Order of two Bloch levels at k = (0, 1/2, 1) in a rhombohedral lattice with space group R32

A particle in the infinite continuum has H = −∇² + V, with

V = 0.6 C₁ + 0.4 C₂
C₁ = cos(x + z) + cos(y − z) + cos(x − y − z)
C₂ = sin(2x − y) − sin(x − 2y) − sin(x + y)

The coordinates are the phases bᵢ·r of the conventional cell's reciprocal basis, so ∇² = ∂x² + ∂x∂y + ∂y² + 0.25∂z², with energies in units of ħ²b₁²/2m. Reciprocal vectors G = (h, j, l) have integer entries with j + l − h divisible by 3, and |G|² = h² + hj + j² + 0.25l².

At Bloch vector k = (0, 1/2, 1), sector A is odd under (x, y, z) → (x − y, −y, −z). Sector B is even under (x − y, −y, −z). Bound their lowest levels, E_A and E_B, and Δ = E_B − E_A.

Bounds are rounded outwards (lower ones down, upper ones up), and each term in a sum's upper bound is rounded up. Percentages, and bounds on Δ for this V, come from the printed numbers.

Term by term V ≥ −(0.6×3 + 0.4×3) = −3, and subdividing the cell proves V ≥ v = −1.81.

Sector A has symmetrized waves of kinetic energy 0.5, 1.25, 2, …, of which seven are needed.

function | kinetic energy t | mean square
f₁ = sin(y/2 + z) | 0.5 | 1/2
f₂ = sin(y/2 − 2z) | 1.25 | 1/2
f₃ = cos(x − 3y/2 + z) − cos(x + y/2 − z) | 2 | 1
f₄ = sin(3y/2) | 2.25 | 1/2
f₅ = sin(x − 3y/2 − 2z) − sin(x + y/2 + 2z) | 2.75 | 1
f₆ = cos(2x − 3y/2 − z) − cos(2x − y/2 + z) | 3.5 | 1
f₇ = cos(x − 5y/2 − z) − cos(x + 3y/2 + z) | 5 | 1

C₁f₁ = −(1/2) f₂ + (1/2) f₄ − (1/2) f₅
C₂f₁ = (1/2) f₃ + (1/2) f₆ − (1/2) f₇
Vf₁ = −0.3 f₂ + 0.2 f₃ + 0.3 f₄ − 0.3 f₅ + 0.2 f₆ − 0.2 f₇

So f₁ has energy θ = 0.5, and squared couplings (after normalization) w₂ = 0.3² = 0.09, w₃ = 0.2²×2 = 0.08, w₄ = 0.3² = 0.09, w₅ = 0.3²×2 = 0.18, w₆ = 0.2²×2 = 0.08 and w₇ = 0.2²×2 = 0.08. W = V − v is nonnegative with mean 1.81 in f₁, so Cauchy–Schwarz gives W ≥ |Wf₁⟩⟨Wf₁|/⟨f₁, Wf₁⟩ (Aronszajn). This rank-one term lifts the lowest level of −∇² + v from −1.31 to at least E, for any E between that and the next level, −0.56, at which Σ w/(t + v − E) ≤ 1.81²/(E + 1.31) − 1.81. At E = −0.6 the left side is 0.09/0.04 + 0.08/0.79 + 0.09/1.04 + 0.18/1.54 + 0.08/2.29 + 0.08/3.79 ≤ 2.250 + 0.102 + 0.087 + 0.117 + 0.035 + 0.022 = 2.613 and the right is at least 2.804, so E_A ≥ −0.6. V averages 0 in f₂, so f₁ + u f₂ has energy (0.5 − 0.6 u + 1.25 u²)/(1 + u²), and u = 0.35 gives E_A ≤ 0.40.

Sector B starts at t = 0.5, 0.75, 0.75, …, of which eight are needed.

function | t | mean square
g₁ = cos(y/2 + z) | 0.5 | 1/2
g₂ = cos(x − y/2) | 0.75 | 1/2
g₃ = cos(y/2 − 2z) | 1.25 | 1/2
g₄ = sin(x − 3y/2 + z) + sin(x + y/2 − z) | 2 | 1
g₅ = cos(3y/2) | 2.25 | 1/2
g₆ = cos(x − 3y/2 − 2z) + cos(x + y/2 + 2z) | 2.75 | 1
g₇ = sin(2x − 3y/2 − z) + sin(2x − y/2 + z) | 3.5 | 1
g₈ = sin(x − 5y/2 − z) + sin(x + 3y/2 + z) | 5 | 1

C₁g₁ = g₂ + (1/2) g₃ + (1/2) g₅ + (1/2) g₆
C₂g₁ = −(1/2) g₄ + (1/2) g₇ − (1/2) g₈
Vg₁ = 0.6 g₂ + 0.3 g₃ − 0.2 g₄ + 0.3 g₅ + 0.3 g₆ + 0.2 g₇ − 0.2 g₈

Here θ = 0.5, and w₂ = 0.6² = 0.36, w₃ = 0.3² = 0.09, w₄ = 0.2²×2 = 0.08, w₅ = 0.3² = 0.09, w₆ = 0.3²×2 = 0.18, w₇ = 0.2²×2 = 0.08 and w₈ = 0.2²×2 = 0.08. Now W has mean 1.81, and E = −1.09 lies between −1.31 and −1.06. The sum is 0.36/0.03 + 0.09/0.53 + 0.08/1.28 + 0.09/1.53 + 0.18/2.03 + 0.08/2.78 + 0.08/4.28 ≤ 12.000 + 0.170 + 0.063 + 0.059 + 0.089 + 0.029 + 0.019 = 12.429, against 1.81²/0.22 − 1.81 ≥ 13.081, so E_B ≥ −1.09. V averages 0 in g₂, so g₁ + u g₂ has energy (0.5 + 1.2 u + 0.75 u²)/(1 + u²), and u = −0.81 gives E_B ≤ 0.02.

So far −1.49 ≤ Δ ≤ 0.62, which leaves the order open. Now let P project on a sector's n functions of least kinetic energy, listed above or not. Ritz's upper bound ignores the rest. Schur's lower bound keeps the couplings to them, but lowers V to −1.81 among them. Aronszajn's lowers W = V + 1.81 ≥ 0 to WP(PWP)⁻¹PW, and also bounds the second level, which Temple's inequality needs.

sector | n | Ritz (upper) | Schur | Aronszajn | Temple | (upper − best lower)/splitting | time
A | 1 | 0.50 | −0.67 | −0.60 | no bound | 259% | 3 ms
A | 4 | 0.35 | −0.08 | 0.01 | −3.30 | 80% | 5 ms
A | 9 | 0.235 | 0.153 | 0.160 | −0.088 | 18% | 4 ms
A | 20 | 0.1952 | 0.1880 | 0.1883 | 0.1462 | 1.6% | 6 ms
A | 47 | 0.19076 | 0.18991 | 0.18994 | 0.18071 | 0.19% | 11 ms
A | 106 | 0.1900679 | 0.1900647 | 0.1900647 | 0.1899933 | 0.00075% | 25 ms
B | 1 | 0.50 | −1.31 | −1.09 | no bound | 375% | 5 ms
B | 3 | 0.00 | −0.72 | −0.63 | no bound | 149% | 3 ms
B | 7 | −0.14 | −0.32 | −0.29 | −0.83 | 35% | 4 ms
B | 16 | −0.212 | −0.243 | −0.241 | −0.411 | 6.8% | 5 ms
B | 37 | −0.2327 | −0.2341 | −0.2341 | −0.2502 | 0.33% | 8 ms
B | 82 | −0.233821 | −0.233849 | −0.233848 | −0.234417 | 0.0064% | 17 ms
B | 186 | −0.23384503 | −0.23384512 | −0.23384512 | −0.23384815 | 2.1×10⁻⁵% | 68 ms

Hence −0.42391302 ≤ Δ ≤ −0.42390973, and B is lower. Among all the levels at this k (uncertified), E_A is band 2 and E_B is band 1.

First-order perturbation theory gives Δ = 0, missing the splitting. Second order gives 0.5 − 0.09/0.75 − 0.08/1.5 − 0.09/1.75 − 0.18/2.25 − 0.08/3 − 0.08/4.5 ≈ 0.1508 for A, which is provably too low, by about 9.3% of |Δ|. For B it gives 0.5 − 0.36/0.25 − 0.09/0.75 − 0.08/1.5 − 0.09/1.75 − 0.18/2.25 − 0.08/3 − 0.08/4.5 ≈ −1.2892, which is provably too low, by about 249% of |Δ|.

By Hellmann–Feynman, ⟨C⟩ is a level's slope in that term's amplitude. Every term has mean 0 in f₁ and g₁. The means in the converged states are uncertified, and the last column is proved.

term | mean in state A | in state B | Δ without the term
C₁ | −0.68 | −1.54 | [−0.000001, 0.000001]
C₂ | −0.37 | −0.20 | [−0.459, −0.458]